Anticommuting sets for the Ising model in a tilted field on an infinite chain with second-neighbour bonds

Each site has a spin ½ with Pauli matrices X, Y, Z, and a string is a product of these. H is the sum of h over all shifts of the site numbers. Enclose the ground-state energy per site, e₀, for
  (a) h = −Z₁Z₂ − 2Z₁Z₃ − X₁ − Z₁
  (b) h = −Z₁Z₂ − Z₁Z₃ − X₁ − Z₁
  (c) h = −3Z₁Z₂ − 2Z₁Z₃ − 4X₁ − 2Z₁
  (d) h = −2Z₁Z₂ − 2Z₁Z₃ − 2X₁ − Z₁

Bounds are rounded outwards (lower ones down, upper ones up). Percentages come from the rounded numbers as printed.

(a) Giving each term its own lowest eigenvalue, e₀ ≥ −5. After averaging the state over shifts, a string and its shifts have the same mean. These terms anticommute:
  Z₁Z₂ with X₁, X₂
  Z₁Z₃ with X₁, X₃
  X₁ with Z₁
A sum Σ aP of mutually anticommuting strings squares to Σ a², so it is at least −√(Σ a²). Splitting the terms into such groups,
  −X₁ − 2Z₁Z₃ ≥ −√(1 + 4) = −√5
  −Z₁ − Z₁Z₂ ≥ −2 (term by term)
and e₀ ≥ −2 − √5 ≥ −4.2361.

Putting a = ⟨P⟩ gives Σ⟨P⟩² ≤ 1 on any such set. These inequalities can be added with weights, even where the sets overlap. The weighted sets
  1 × {X₁, Z₁}
  1 × {Z₁Z₂, X₁}
  2 × {Z₁Z₃, X₁}
add up to ⟨Z₁Z₂⟩² + 2⟨Z₁Z₃⟩² + 4⟨X₁⟩² + ⟨Z₁⟩² ≤ 4. By Cauchy–Schwarz, with each squared coupling divided by its coefficient in that sum,
  ⟨h⟩² ≤ 4·(1 + 4/2 + 1/4 + 1) = 17,
so e₀ ≥ −√17 ≥ −4.1232.

For an upper bound, take the state (unnormalized, with Z = 1 on ↑), repeated every two sites:
  |↑↑⟩ on sites 2 and 3, with ⟨X₂⟩ = ⟨X₃⟩ = 0, ⟨Z₂⟩ = ⟨Z₃⟩ = ⟨Z₂Z₃⟩ = 1
A term's mean is the product of its parts' means in the blocks. The terms of h and of its shift by 1 give e₀ ≤ [−1 − 2 − 1 − 1 − 2 − 1]/2 = −4.

Hence −4.1232 ≤ e₀ ≤ −4, a gap of 3.1% of the trial energy's depth below the spectrum's mean (at 0). A ring of 12 sites gives −4.071 (uncertified).

(b) Term by term, e₀ ≥ −4. Grouping the terms,
  −X₁ − Z₁ ≥ −√(1 + 1) = −√2
  −Z₁Z₂ − Z₁Z₃ ≥ −2 (term by term)
and e₀ ≥ −2 − √2 ≥ −3.4143.

The weighted sets
  1 × {X₁, Z₁}
  1 × {Z₁Z₂, X₁}
  1 × {Z₁Z₃, X₁}
add up to ⟨Z₁Z₂⟩² + ⟨Z₁Z₃⟩² + 3⟨X₁⟩² + ⟨Z₁⟩² ≤ 3. By Cauchy–Schwarz,
  ⟨h⟩² ≤ 3·(1 + 1 + 1/3 + 1) = 10,
so e₀ ≥ −√10 ≥ −3.1623.

For an upper bound, take the state, repeated every two sites:
  7|↑↑⟩ + |↑↓⟩ + |↓↑⟩ on sites 2 and 3, with ⟨X₂⟩ = ⟨X₃⟩ = 14/51, ⟨Z₂⟩ = ⟨Z₃⟩ = 49/51, ⟨Z₂Z₃⟩ = 47/51
The terms of h and of its shift by 1 give e₀ ≤ [−(49/51)·(49/51) − (49/51)·(49/51) − 14/51 − 49/51 − 47/51 − (49/51)·(49/51) − 14/51 − 49/51]/2 = −2671/867 ≤ −3.0807.

Hence −3.1623 ≤ e₀ ≤ −3.0807, a gap of 2.6% of the trial energy's depth below the spectrum's mean (at 0). A ring of 12 sites gives −3.100.

(c) Term by term, e₀ ≥ −11. Grouping the terms,
  −4X₁ − 3Z₁Z₂ ≥ −√(16 + 9) = −5
  −2Z₁ − 2Z₁Z₃ ≥ −4 (term by term)
and e₀ ≥ −9.

The weighted sets
  2 × {X₁, Z₁}
  3 × {Z₁Z₂, X₁}
  2 × {Z₁Z₃, X₁}
add up to 3⟨Z₁Z₂⟩² + 2⟨Z₁Z₃⟩² + 7⟨X₁⟩² + 2⟨Z₁⟩² ≤ 7. By Cauchy–Schwarz,
  ⟨h⟩² ≤ 7·(9/3 + 4/2 + 16/7 + 4/2) = 65,
so e₀ ≥ −√65 ≥ −8.0623.

For an upper bound, take these blocks side by side, repeated every two sites:
  6|↑⟩ + |↓⟩ on site 1, with ⟨X₁⟩ = 12/37, ⟨Z₁⟩ = 35/37
  6|↑⟩ + |↓⟩ on site 2, with ⟨X₂⟩ = 12/37, ⟨Z₂⟩ = 35/37
The terms of h and of its shift by 1 give e₀ ≤ [−3·(35/37)·(35/37) − 2·(35/37)·(35/37) − 4·(12/37) − 2·(35/37) − 3·(35/37)·(35/37) − 2·(35/37)·(35/37) − 4·(12/37) − 2·(35/37)]/2 ≤ −7.6632.

Hence −8.0623 ≤ e₀ ≤ −7.6632, a gap of 5.2% of the trial energy's depth below the spectrum's mean (at 0). A ring of 12 sites gives −7.668.

(d) Term by term, e₀ ≥ −7. Grouping the terms,
  −2X₁ − 2Z₁Z₂ ≥ −√(4 + 4) = −2√2
  −Z₁ − 2Z₁Z₃ ≥ −3 (term by term)
and e₀ ≥ −3 − 2√2 ≥ −5.8285.

The weighted sets
  1 × {X₁, Z₁}
  2 × {Z₁Z₂, X₁}
  2 × {Z₁Z₃, X₁}
add up to 2⟨Z₁Z₂⟩² + 2⟨Z₁Z₃⟩² + 5⟨X₁⟩² + ⟨Z₁⟩² ≤ 5. By Cauchy–Schwarz,
  ⟨h⟩² ≤ 5·(4/2 + 4/2 + 4/5 + 1) = 29,
so e₀ ≥ −√29 ≥ −5.3852.

For an upper bound, take these blocks side by side, repeated every two sites:
  7|↑⟩ + |↓⟩ on site 1, with ⟨X₁⟩ = 7/25, ⟨Z₁⟩ = 24/25
  7|↑⟩ + |↓⟩ on site 2, with ⟨X₂⟩ = 7/25, ⟨Z₂⟩ = 24/25
The terms of h and of its shift by 1 give e₀ ≤ [−2·(24/25)·(24/25) − 2·(24/25)·(24/25) − 2·(7/25) − 24/25 − 2·(24/25)·(24/25) − 2·(24/25)·(24/25) − 2·(7/25) − 24/25]/2 = −5.2064.

Hence −5.3852 ≤ e₀ ≤ −5.2064, a gap of 3.4% of the trial energy's depth below the spectrum's mean (at 0). A ring of 12 sites gives −5.223.